# Selected configuration interaction with a rigorous bound on everything left out: 8 electrons in 6 orbitals of Cu(CN)(CO)

Cu(CN)(CO), linear at the metal. It lies along z. Bond lengths in Å: Cu–C2 1.83; C2–N 1.17. We keep 8 electrons in 6 localized RHF/def2-SVP orbitals, and freeze the other 48. Filled in the mean field: 1 = dx²−y²(Cu), 2 = dz²(Cu), 3 = σ(Cu–C2), 4 = πx(C2–N). Empty: 5 = σ*(Cu–C2), 6 = πx*(C2–N). The exchange integrals (pq|pq) listed below are rounded up, to keep the repulsion positive.

H = Σ h_pq E_pq + ½ Σ (pq|rs) (E_pq E_rs − δ_qr E_ps), where E_pq = a†_p↑ a_q↑ + a†_p↓ a_q↓. It is defined by these rounded integrals, in units of 5 millihartree, with h_pq = h_qp and (pq|rs) = (qp|rs) = (rs|pq). Any others are zero.
h11 = −907, h22 = −878, h33 = −676, h44 = −501, h55 = −477, h66 = −459, h23 = −47, h25 = −129, h35 = 28, h46 = −69
(11|11) = 208, (11|22) = 179, (11|33) = 73, (11|44) = 42, (11|55) = 83, (11|66) = 47, (22|22) = 184, (22|33) = 74, (22|44) = 43, (22|55) = 83, (22|66) = 47, (33|33) = 120, (33|44) = 75, (33|55) = 68, (33|66) = 86, (44|44) = 103, (44|55) = 46, (44|66) = 103, (55|55) = 62, (55|66) = 51, (66|66) = 110
(12|12) = 9, (13|13) = 1, (15|15) = 2, (23|23) = 2, (25|25) = 14, (34|34) = 5, (35|35) = 12, (36|36) = 10, (45|45) = 1, (46|46) = 30, (56|56) = 2
(11|23) = 7, (11|25) = 38, (11|35) = 6, (11|46) = 10, (22|23) = 8, (22|25) = 40, (22|35) = 5, (22|46) = 10, (33|23) = 7, (33|25) = 6, (33|35) = −22, (33|46) = 22, (44|23) = 2, (44|25) = 1, (44|35) = −13, (44|46) = −9, (55|23) = 3, (55|25) = 9, (55|35) = −4, (55|46) = 11, (66|23) = 3, (66|25) = 2, (66|35) = −17, (66|46) = −4
(12|15) = 2, (13|15) = 1, (23|25) = 3, (23|35) = −2, (23|46) = 1, (25|35) = 1, (25|46) = 1, (34|36) = 6, (34|45) = −1, (34|56) = −2, (35|46) = −7, (36|45) = −2, (36|56) = −3, (45|56) = 1

Proved bounds are rounded outwards, and the gaps between them come from the printed numbers. Means, estimates and other approximate numbers below are rounded one at a time, so a list of them can miss its exact total in the last digit, and one that shows as zero may just be small.

Let E be the lowest energy of 8 electrons with total spin 0. Diagonalizing H among a few configurations gives an upper bound, and second-order perturbation theory estimates what the others add. The aim is to turn that estimate into a lower bound, without using any matrix element between two of the others. Write n1 = E_11, T12 = E_12 + E_21 and so on.

## A cheap bound that depends only on the occupations

Let δn = n − (2, 2, 2, 2, 0, 0), and let X_pq be δn_p for p = q and T_pq for p < q. Let W = ½ Σ (pq|rs) X_pq X_rs, summed over p ≤ q and r ≤ s. Then H − W is a one-electron operator, which is h plus the mean field's Hartree potential, less its Hartree energy and the self-interaction ½ Σ (pr|rq) E_pq:
H − W = −3468 − 13 δn1 − 22.5 δn2 − 67 δn3 − 44.5 δn4 + 36.5 δn5 + 31 δn6 − 7 T23 + 16.5 T25 − 7 T35
Completing the square on each T in W leaves a screened repulsion between the δn alone. Rounded, with its diagonal lowered until an exact Cholesky factorization shows that W − W′ is a sum of squares, it is
W′ = 49.5 δn1² + 32.5 δn2² + 33.5 δn3² + 37.5 δn4² + 25 δn5² + 37 δn6² + 67 δn1 δn2 + 61 δn1 δn3 + 49 δn1 δn4 + 57 δn1 δn5 + 51 δn1 δn6 + 58 δn2 δn3 + 48 δn2 δn4 + 56 δn2 δn5 + 49 δn2 δn6 + 57 δn3 δn4 + 52 δn3 δn5 + 59 δn3 δn6 + 46 δn4 δn5 + 74 δn4 δn6 + 48 δn5 δn6
Squaring a_p ± a_q and its adjoint shows that ±T_pq is at most n_p + n_q, at most 4 − n_p − n_q, and so at most 2. Bound each T in H − W by the first of these if the mean field puts fewer than two electrons in p and q, by the second if it puts more, and otherwise by 2. Then H ≥ M, where
M = −3515 − 13 δn1 − 15.5 δn2 − 60 δn3 − 44.5 δn4 + 36.5 δn5 + 31 δn6 + W′

From here on, write the occupations in a row, and measure energies from that of the mean-field determinant 222200, which is −3399. M is −116 there, so it is a poor bound by itself. But it is positive for most occupations, and only ten of the 90 ways to occupy the orbitals with this spin have M ≤ 0:
222200: −116, 222110: −18.5, 222101: −40, 221210: −13, 221201: −13.5, 212210: −62.5, 212201: −49, 202220: −6, 122210: −49, 122201: −36.5

## Completing the square on the coupling

Let P project on some chosen occupations, with all their spin couplings, and Q on the rest. Take an energy L below the M of all the rest, and let D = Q (M − L) Q and C = Q H P. Then
H − L = (D + C)† D⁻¹ (D + C) + Q (H − M) Q + [P (H − L) P − C† D⁻¹ C].
The first two terms are nonnegative, so E ≥ L whenever the small matrix in brackets is. That matrix is second-order perturbation theory, with M in its denominators in place of the true energies. In each round below, the matrix in brackets was checked to be positive in exact arithmetic, and the upper bound, which is the lowest eigenvalue of PHP rounded up, was checked too. We stop if the two bounds differ by less than 1 millihartree plus 12% of the upper bound's size. Start with P as the occupations just listed.

## Round 1

P has ten states. The upper bound is −0.84, and the highest L that works is −20.67. The lowest eigenvector x of the matrix in brackets has its main weights of about 0.99 on 222200.
For the main occupations outside P, the table shows the length v of the part of Hx that has them, the mean energy H̄ of that part, and how much it lowers the energy of x in perturbation theory and in the bound. The table has up to ten of them, those for which its last column is largest.

| occupations | v | H̄ | M | v²/(H̄ − L) | v²/(M − L) |
| --- | --- | --- | --- | --- | --- |
| 222020 | 1.11 | 257.0 | 112 | 0.00 | 0.01 |
| 222002 | 30.17 | 161.0 | 37 | 5.01 | 15.78 |
| 221111 | 13.21 | 225.6 | 63 | 0.71 | 2.09 |
| 220220 | 12.81 | 282.0 | 103 | 0.54 | 1.33 |
| 220202 | 9.47 | 280.0 | 112 | 0.30 | 0.68 |
| 212111 | 1.92 | 219.4 | 14.5 | 0.02 | 0.10 |
| 212012 | 0.85 | 274.0 | 92.5 | 0.00 | 0.01 |
| 211220 | 0.89 | 203.0 | 40.5 | 0.00 | 0.01 |
| 202022 | 1.47 | 439.0 | 151 | 0.00 | 0.01 |
| 022220 | 1.58 | 292.0 | 53 | 0.01 | 0.03 |

Summed over everything outside P, with unrounded values, the energy of x is lowered by about 6.60 in perturbation theory and by 20.06 in the bound.
In the table, the difference is largest for 222002, so move that into P.

## Round 2

P has eleven states. The upper bound is −6.22, and the highest L that works is −10.18. The lowest eigenvector x of the matrix in brackets has its main weights of about 0.97 on 222200 and 0.03 on 222002.

| occupations | v | H̄ | M | v²/(H̄ − L) | v²/(M − L) |
| --- | --- | --- | --- | --- | --- |
| 221111 | 11.31 | 220.9 | 63 | 0.55 | 1.75 |
| 221012 | 2.92 | 283.0 | 140 | 0.03 | 0.06 |
| 220220 | 12.78 | 282.0 | 103 | 0.56 | 1.44 |
| 220202 | 8.64 | 280.0 | 112 | 0.26 | 0.61 |
| 220022 | 1.98 | 427.0 | 256 | 0.01 | 0.01 |
| 212111 | 1.48 | 219.4 | 14.5 | 0.01 | 0.09 |
| 212012 | 1.80 | 274.0 | 92.5 | 0.01 | 0.03 |
| 211220 | 0.93 | 203.0 | 40.5 | 0.00 | 0.02 |
| 202022 | 3.88 | 439.0 | 151 | 0.03 | 0.09 |
| 022220 | 1.53 | 292.0 | 53 | 0.01 | 0.04 |

Summed over everything outside P, with unrounded values, the energy of x is lowered by about 1.48 in perturbation theory and by 4.15 in the bound.
In the table, the difference is largest for 221111, 220220 and 220202, so move those into P.

## Round 3

P has 15 states. The upper bound is −7.48, and the highest L that works is −7.97. The lowest eigenvector x of the matrix in brackets has its main weights of about 0.96 on 222200 and 0.03 on 222002.

Summed over everything outside P, with unrounded values, the energy of x is lowered by about 0.15 in perturbation theory and by 0.50 in the bound.
The two bounds are now close, so stop here.

## Result

So −3406.97 ≤ E ≤ −3406.48 is proved for this Hamiltonian. The window is 0.49 wide (about 2.4 millihartree), against the 7.48 by which the upper bound lies below the mean-field determinant. Diagonalizing in floating point gives E ≈ −3406.63, which isn't part of the proof.

# The same method for 8 electrons in 6 orbitals of Cu(CN)(CO) with its Cu–C2 bond stretched to 2.10 Å

Cu(CN)(CO), linear at the metal, with its Cu–C2 bond stretched from 1.83 to 2.10 Å. It lies along z. Bond lengths in Å: C2–N 1.17. We keep 8 electrons in 6 localized RHF/def2-SVP orbitals, and freeze the other 48. Filled in the mean field: 1 = dx²−y²(Cu), 2 = dz²(Cu), 3 = σ(Cu–C2), 4 = πx(C2–N). Empty: 5 = σ*(Cu–C2), 6 = πx*(C2–N). The exchange integrals (pq|pq) listed below are rounded up, to keep the repulsion positive.

H = Σ h_pq E_pq + ½ Σ (pq|rs) (E_pq E_rs − δ_qr E_ps), where E_pq = a†_p↑ a_q↑ + a†_p↓ a_q↓. It is defined by these rounded integrals, in units of 5 millihartree, with h_pq = h_qp and (pq|rs) = (qp|rs) = (rs|pq). Any others are zero.
h11 = −886, h22 = −864, h33 = −624, h44 = −479, h55 = −468, h66 = −433, h23 = −33, h25 = −113, h35 = 19, h46 = −60
(11|11) = 208, (11|22) = 181, (11|33) = 64, (11|44) = 38, (11|55) = 80, (11|66) = 42, (22|22) = 189, (22|33) = 66, (22|44) = 38, (22|55) = 80, (22|66) = 42, (33|33) = 116, (33|44) = 74, (33|55) = 65, (33|66) = 85, (44|44) = 103, (44|55) = 44, (44|66) = 103, (55|55) = 60, (55|66) = 48, (66|66) = 110
(12|12) = 9, (15|15) = 2, (23|23) = 1, (25|25) = 11, (34|34) = 5, (35|35) = 12, (36|36) = 10, (45|45) = 1, (46|46) = 30, (56|56) = 2
(11|23) = 5, (11|25) = 33, (11|35) = 8, (11|46) = 8, (22|23) = 6, (22|25) = 36, (22|35) = 8, (22|46) = 8, (33|23) = 4, (33|25) = 5, (33|35) = −21, (33|46) = 22, (44|23) = 1, (44|25) = 1, (44|35) = −14, (44|46) = −9, (55|23) = 2, (55|25) = 7, (55|35) = −3, (55|46) = 10, (66|23) = 1, (66|25) = 2, (66|35) = −18, (66|46) = −4
(12|15) = 2, (23|25) = 2, (23|35) = −1, (23|46) = 1, (25|35) = 1, (25|46) = 1, (34|36) = 6, (34|45) = −1, (34|56) = −2, (35|46) = −6, (36|45) = −2, (36|56) = −3, (45|56) = 1

Let E be the lowest energy of 8 electrons with total spin 0.

## A cheap bound that depends only on the occupations

Let δn = n − (2, 2, 2, 2, 0, 0), and let X_pq be δn_p for p = q and T_pq for p < q. Let W = ½ Σ (pq|rs) X_pq X_rs, summed over p ≤ q and r ≤ s. Then H − W is a one-electron operator, which is h plus the mean field's Hartree potential, less its Hartree energy and the self-interaction ½ Σ (pr|rq) E_pq:
H − W = −3342 − 13.5 δn1 − 21 δn2 − 56 δn3 − 42.5 δn4 + 26 δn5 + 35 δn6 − 6.5 T23 + 15 T25 − 6 T35 + T46
Completing the square on each T in W leaves a screened repulsion between the δn alone. Rounded, with its diagonal lowered until an exact Cholesky factorization shows that W − W′ is a sum of squares, it is
W′ = 51.5 δn1² + 33 δn2² + 34 δn3² + 37.5 δn4² + 25.5 δn5² + 36 δn6² + 69 δn1 δn2 + 56 δn1 δn3 + 45 δn1 δn4 + 59 δn1 δn5 + 46 δn1 δn6 + 56 δn2 δn3 + 45 δn2 δn4 + 57 δn2 δn5 + 46 δn2 δn6 + 55 δn3 δn4 + 52 δn3 δn5 + 58 δn3 δn6 + 44 δn4 δn5 + 72 δn4 δn6 + 46 δn5 δn6
Squaring a_p ± a_q and its adjoint shows that ±T_pq is at most n_p + n_q, at most 4 − n_p − n_q, and so at most 2. Bound each T in H − W by the first of these if the mean field puts fewer than two electrons in p and q, by the second if it puts more, and otherwise by 2. Then H ≥ M, where
M = −3386 − 13.5 δn1 − 14.5 δn2 − 49.5 δn3 − 42.5 δn4 + 26 δn5 + 35 δn6 + W′

From here on, write the occupations in a row, and measure energies from that of the mean-field determinant 222200, which is −3276. M is −110 there, so it is a poor bound by itself. But it is positive for most occupations, and only eleven of the 90 ways to occupy the orbitals with this spin have M ≤ 0:
222200: −110, 222110: −22.5, 222101: −31, 221210: −27, 221201: −13.5, 212210: −68, 212201: −37.5, 202220: −23, 122210: −52.5, 122201: −20, 112220: −6.5

## Completing the square on the coupling

In each round below, the matrix in brackets was checked to be positive in exact arithmetic, and the upper bound, which is the lowest eigenvalue of PHP rounded up, was checked too. Start with P as the occupations just listed.

## Round 1

P has eleven states. The upper bound is −0.51, and the highest L that works is −17.93. The lowest eigenvector x of the matrix in brackets has its main weights of about 1.00 on 222200.

| occupations | v | H̄ | M | v²/(H̄ − L) | v²/(M − L) |
| --- | --- | --- | --- | --- | --- |
| 222020 | 1.08 | 239.0 | 103 | 0.00 | 0.01 |
| 222002 | 30.12 | 165.0 | 51 | 4.96 | 13.16 |
| 221111 | 11.12 | 203.3 | 51 | 0.56 | 1.79 |
| 221012 | 0.93 | 264.0 | 132 | 0.00 | 0.01 |
| 220220 | 12.94 | 240.0 | 71 | 0.65 | 1.88 |
| 220202 | 9.64 | 260.0 | 107 | 0.33 | 0.74 |
| 212111 | 1.84 | 209.5 | 12 | 0.01 | 0.11 |
| 211220 | 0.99 | 169.0 | 13 | 0.01 | 0.03 |
| 202022 | 1.11 | 432.0 | 142 | 0.00 | 0.01 |
| 022220 | 1.71 | 282.0 | 41 | 0.01 | 0.05 |

Summed over everything outside P, with unrounded values, the energy of x is lowered by about 6.55 in perturbation theory and by 17.81 in the bound.
In the table, the difference is largest for 222002, so move that into P.

## Round 2

P has twelve states. The upper bound is −5.75, and the highest L that works is −9.99. The lowest eigenvector x of the matrix in brackets has its main weights of about 0.97 on 222200 and 0.03 on 222002.

| occupations | v | H̄ | M | v²/(H̄ − L) | v²/(M − L) |
| --- | --- | --- | --- | --- | --- |
| 221111 | 9.74 | 197.7 | 51 | 0.46 | 1.56 |
| 221012 | 2.51 | 264.0 | 132 | 0.02 | 0.04 |
| 220220 | 12.99 | 240.0 | 71 | 0.67 | 2.08 |
| 220202 | 8.82 | 260.0 | 107 | 0.29 | 0.66 |
| 220022 | 1.94 | 385.0 | 228 | 0.01 | 0.02 |
| 212111 | 1.43 | 209.4 | 12 | 0.01 | 0.09 |
| 212012 | 1.11 | 265.0 | 95 | 0.00 | 0.01 |
| 211220 | 1.03 | 169.0 | 13 | 0.01 | 0.05 |
| 202022 | 2.94 | 432.0 | 142 | 0.02 | 0.06 |
| 022220 | 1.68 | 282.0 | 41 | 0.01 | 0.06 |

Summed over everything outside P, with unrounded values, the energy of x is lowered by about 1.51 in perturbation theory and by 4.64 in the bound.
In the table, the difference is largest for 221111, 220220 and 220202, so move those into P.

## Round 3

P has 16 states. The upper bound is −6.98, and the highest L that works is −7.44. The lowest eigenvector x of the matrix in brackets has its main weights of about 0.96 on 222200 and 0.03 on 222002.

Summed over everything outside P, with unrounded values, the energy of x is lowered by about 0.12 in perturbation theory and by 0.47 in the bound.
The two bounds are now close, so stop here.

## Result

So −3283.44 ≤ E ≤ −3282.98 is proved for this Hamiltonian. The window is 0.46 wide (about 2.3 millihartree), against the 6.98 by which the upper bound lies below the mean-field determinant. Diagonalizing in floating point gives E ≈ −3283.11, which isn't part of the proof.

# The same method for 8 electrons in 6 orbitals of Cu(CN)(CO) with its Cu–C2 bond stretched to 4.00 Å

Cu(CN)(CO), linear at the metal, with its Cu–C2 bond stretched from 1.83 to 4.00 Å. It lies along z. Bond lengths in Å: C2–N 1.17. We keep 8 electrons in 6 localized RHF/def2-SVP orbitals, and freeze the other 48. Filled in the mean field: 1 = dx²−y²(Cu), 2 = dz²(Cu), 3 = sp(C2), 4 = πx(C2–N). Empty: 5 = s(Cu), 6 = πx*(C2–N). The exchange integrals (pq|pq) listed below are rounded up, to keep the repulsion positive.

H = Σ h_pq E_pq + ½ Σ (pq|rs) (E_pq E_rs − δ_qr E_ps), where E_pq = a†_p↑ a_q↑ + a†_p↓ a_q↓. It is defined by these rounded integrals, in units of 5 millihartree, with h_pq = h_qp and (pq|rs) = (qp|rs) = (rs|pq). Any others are zero.
h11 = −812, h22 = −802, h33 = −451, h44 = −397, h55 = −412, h66 = −343, h23 = −6, h25 = −68, h35 = 8, h46 = −37
(11|11) = 207, (11|22) = 185, (11|33) = 31, (11|44) = 22, (11|55) = 75, (11|66) = 24, (22|22) = 197, (22|33) = 31, (22|44) = 23, (22|55) = 75, (22|66) = 24, (33|33) = 113, (33|44) = 73, (33|55) = 36, (33|66) = 87, (44|44) = 104, (44|55) = 26, (44|66) = 103, (55|55) = 57, (55|66) = 28, (66|66) = 110
(12|12) = 9, (15|15) = 2, (23|23) = 1, (25|25) = 6, (34|34) = 5, (35|35) = 5, (36|36) = 11, (45|45) = 1, (46|46) = 30, (56|56) = 1
(11|23) = 2, (11|25) = 21, (11|35) = 6, (11|46) = 3, (22|23) = 2, (22|25) = 23, (22|35) = 6, (22|46) = 3, (33|25) = 1, (33|35) = −15, (33|46) = 21, (44|25) = 1, (44|35) = −9, (44|46) = −10, (55|23) = 1, (55|25) = 4, (55|35) = 3, (55|46) = 4, (66|25) = 1, (66|35) = −12, (66|46) = −2
(12|15) = 1, (34|36) = 7, (34|45) = −1, (34|56) = −1, (35|46) = −4, (36|45) = −1, (36|56) = −2

Let E be the lowest energy of 8 electrons with total spin 0.

## A cheap bound that depends only on the occupations

Let δn = n − (2, 2, 2, 2, 0, 0), and let X_pq be δn_p for p = q and T_pq for p < q. Let W = ½ Σ (pq|rs) X_pq X_rs, summed over p ≤ q and r ≤ s. Then H − W is a one-electron operator, which is h plus the mean field's Hartree potential, less its Hartree energy and the self-interaction ½ Σ (pr|rq) E_pq:
H − W = −2928 − 31 δn1 − 36.5 δn2 − 22.5 δn3 − 23 δn4 − 24 δn5 + 57 δn6 + T23 + 10 T25 − 8.5 T35 − 0.5 T46
Completing the square on each T in W leaves a screened repulsion between the δn alone. Rounded, with its diagonal lowered until an exact Cholesky factorization shows that W − W′ is a sum of squares, it is
W′ = 59 δn1² + 46.5 δn2² + 31.5 δn3² + 37.5 δn4² + 24 δn5² + 37 δn6² + 91 δn1 δn2 + 43 δn1 δn3 + 34 δn1 δn4 + 54 δn1 δn5 + 38 δn1 δn6 + 43 δn2 δn3 + 35 δn2 δn4 + 52 δn2 δn5 + 38 δn2 δn6 + 52 δn3 δn4 + 42 δn3 δn5 + 55 δn3 δn6 + 35 δn4 δn5 + 74 δn4 δn6 + 37 δn5 δn6
Squaring a_p ± a_q and its adjoint shows that ±T_pq is at most n_p + n_q, at most 4 − n_p − n_q, and so at most 2. Bound each T in H − W by the first of these if the mean field puts fewer than two electrons in p and q, by the second if it puts more, and otherwise by 2. Then H ≥ M, where
M = −2966 − 31 δn1 − 35.5 δn2 − 21.5 δn3 − 23 δn4 − 24 δn5 + 57 δn6 + W′

From here on, write the occupations in a row, and measure energies from that of the mean-field determinant 222200, which is −2873. M is −93 there, so it is a poor bound by itself. But it is positive for most occupations, and only 14 of the 90 ways to occupy the orbitals with this spin have M ≤ 0:
222200: −93, 222110: −67.5, 222101: −12.5, 221210: −82, 221201: −1, 221120: −33.5, 221111: −2.5, 220220: −44, 212210: −63, 212120: −41.5, 211220: −55, 122210: −57, 122120: −38.5, 121220: −51

## Completing the square on the coupling

In each round below, the matrix in brackets was checked to be positive in exact arithmetic, and the upper bound, which is the lowest eigenvalue of PHP rounded up, was checked too. Start with P as the occupations just listed.

## Round 1

P has 15 states. The upper bound is −0.57, and the highest L that works is −15.64. The lowest eigenvector x of the matrix in brackets has its main weights of about 0.96 on 222200 and 0.04 on 212210.

| occupations | v | H̄ | M | v²/(H̄ − L) | v²/(M − L) |
| --- | --- | --- | --- | --- | --- |
| 222020 | 0.92 | 179.0 | 11 | 0.00 | 0.03 |
| 222002 | 29.45 | 170.0 | 69 | 4.67 | 10.25 |
| 220202 | 10.44 | 229.0 | 118 | 0.45 | 0.82 |
| 220121 | 2.08 | 273.0 | 34.5 | 0.01 | 0.09 |
| 220022 | 1.29 | 314.0 | 114 | 0.01 | 0.01 |
| 212012 | 5.88 | 244.0 | 97 | 0.13 | 0.31 |
| 211121 | 1.42 | 180.3 | 23.5 | 0.01 | 0.05 |
| 210212 | 2.13 | 302.0 | 148 | 0.01 | 0.03 |
| 202220 | 11.10 | 236.0 | 4 | 0.49 | 6.27 |
| 022220 | 2.23 | 240.0 | 37 | 0.02 | 0.09 |

Summed over everything outside P, with unrounded values, the energy of x is lowered by about 5.81 in perturbation theory and by 17.96 in the bound.
In the table, the difference is largest for 222002 and 202220, so move those into P.

## Round 2

P has 17 states. The upper bound is −5.76, and the highest L that works is −6.89. The lowest eigenvector x of the matrix in brackets has its main weights of about 0.96 on 222200 and 0.03 on 222002.

| occupations | v | H̄ | M | v²/(H̄ − L) | v²/(M − L) |
| --- | --- | --- | --- | --- | --- |
| 222020 | 0.76 | 179.0 | 11 | 0.00 | 0.03 |
| 221012 | 2.56 | 198.0 | 78 | 0.03 | 0.08 |
| 220202 | 9.72 | 229.0 | 118 | 0.40 | 0.76 |
| 220121 | 2.71 | 273.0 | 34.5 | 0.03 | 0.18 |
| 220022 | 2.68 | 314.0 | 114 | 0.02 | 0.06 |
| 212012 | 0.33 | 244.0 | 97 | 0.00 | 0.00 |
| 211121 | 0.37 | 174.8 | 23.5 | 0.00 | 0.00 |
| 202022 | 1.75 | 410.0 | 162 | 0.01 | 0.02 |
| 022220 | 1.75 | 240.0 | 37 | 0.01 | 0.07 |
| 022022 | 0.33 | 410.0 | 191 | 0.00 | 0.00 |

Summed over everything outside P, with unrounded values, the energy of x is lowered by about 0.51 in perturbation theory and by 1.20 in the bound.
In the table, the difference is largest for 220202 and 220121, so move those into P.

## Round 3

P has 19 states. The upper bound is −6.18, and the highest L that works is −6.42. The lowest eigenvector x of the matrix in brackets has its main weights of about 0.96 on 222200 and 0.03 on 222002.

Summed over everything outside P, with unrounded values, the energy of x is lowered by about 0.08 in perturbation theory and by 0.26 in the bound.
The two bounds are now close, so stop here.

## Result

So −2879.42 ≤ E ≤ −2879.18 is proved for this Hamiltonian. The window is 0.24 wide (about 1.2 millihartree), against the 6.18 by which the upper bound lies below the mean-field determinant. Diagonalizing in floating point gives E ≈ −2879.25, which isn't part of the proof.